A Delsarte–Yudin test of the axes through the 2-element subsets of 10 objects as a ground state of 1/(r² + 2) on ℝP⁸

N = 45 undirected axes in ℝ⁹ act as classical particles. Two at an angle θ have the distance r = sin θ. The energy E sums 1/(r² + 2) over all 990 pairs, and E₀ is its minimum. The candidate is the axes through the vectors in ℝ¹⁰ with 2 entries 8 and 8 entries −2, normalized, in the hyperplane of zero sum.

Bounds are rounded outwards (lower ones down, upper ones up). Unlike other decimals, differences from a bound (also as percentages) use its printed value.

Each has squared length 160. Moving j of the positive entries, in C(2, j) C(8, j) ways, lowers the dot product by 100j, so the inner product of the unit vectors is 1 − (5/8)j. For axes these inner products are squared.

With t = cos²θ, a pair has f(t) = 1/(3 − t). The zonal polynomials of ℝP⁸ are P₁ = (9t − 1)/8, P₂ = (143t² − 66t + 3)/80, P₃ = (221t³ − 195t² + 39t − 1)/64, … Decimals are calculated from unrounded values, and then rounded.
t | partners n | f | P₁ | P₂ | P₃
1/16 | 28 | 16/47 | −7/128 | −29/4096 | 2989/262144
9/64 | 16 | 64/183 | 17/512 | −2829/65536 | 0.019418
So E/N = ½ Σ n f = 65056/8601. The candidate's structure factors S_k = 1 + Σ n P_k are S₁ = 0, S₂ = 455/4096, S₃ = 1.6299, so it's a 1-design. Any configuration's S_k are sums of squares, and for h = Σ c_k P_k,
2E/N = 45c₀ − h(1) + Σ n (f − h) + Σ_(k≥1) c_k S_k.
A bound needs h ≤ f and c₁, c₂, … ≥ 0.

Interpolating f at its own 1/16, 1/16, 9/64, 9/64 gives Newton coefficients 16/47, 256/2209, 16384/404247, 0.01417431, and h = 0.3469598 + 0.1167708 P₁ + 0.0275644 P₂ + 0.004104778 P₃. It proves E₀/N ≥ 7.55889, and misses the candidate by (c₂S₂ + c₃S₃)/2 ≈ 0.00488.

With S₁ = 0 the 44 partners have the mean t = 1/11, so Jensen's inequality suggests a tangent there. At t = 1/11, f = 11/32 and f′ = 121/1024, so the tangent is h = 1595/4608 + (121/1152) P₁. The slack f − h = (121/1024)(t − 1/11)²/(3 − t) is nonnegative on [0, 1). Hence E₀/N ≥ (45c₀ − h(1))/2 = (45 × 1595/4608 − 231/512)/2, and
7.56250 ≤ E₀/N ≤ 7.56378.

These bounds differ by 0.00128, which is 1.8% of the 0.0696 saved over random positions. Of the slack, 35.7% comes from t = 1/16 and 64.3% from t = 9/64. The candidate is not a ground state: numerical descent reaches a verified E/N ≤ 7.56325, which is below the candidate's E/N by 0.000522, or 41% of the gap. So 7.56250 ≤ E₀/N ≤ 7.56325.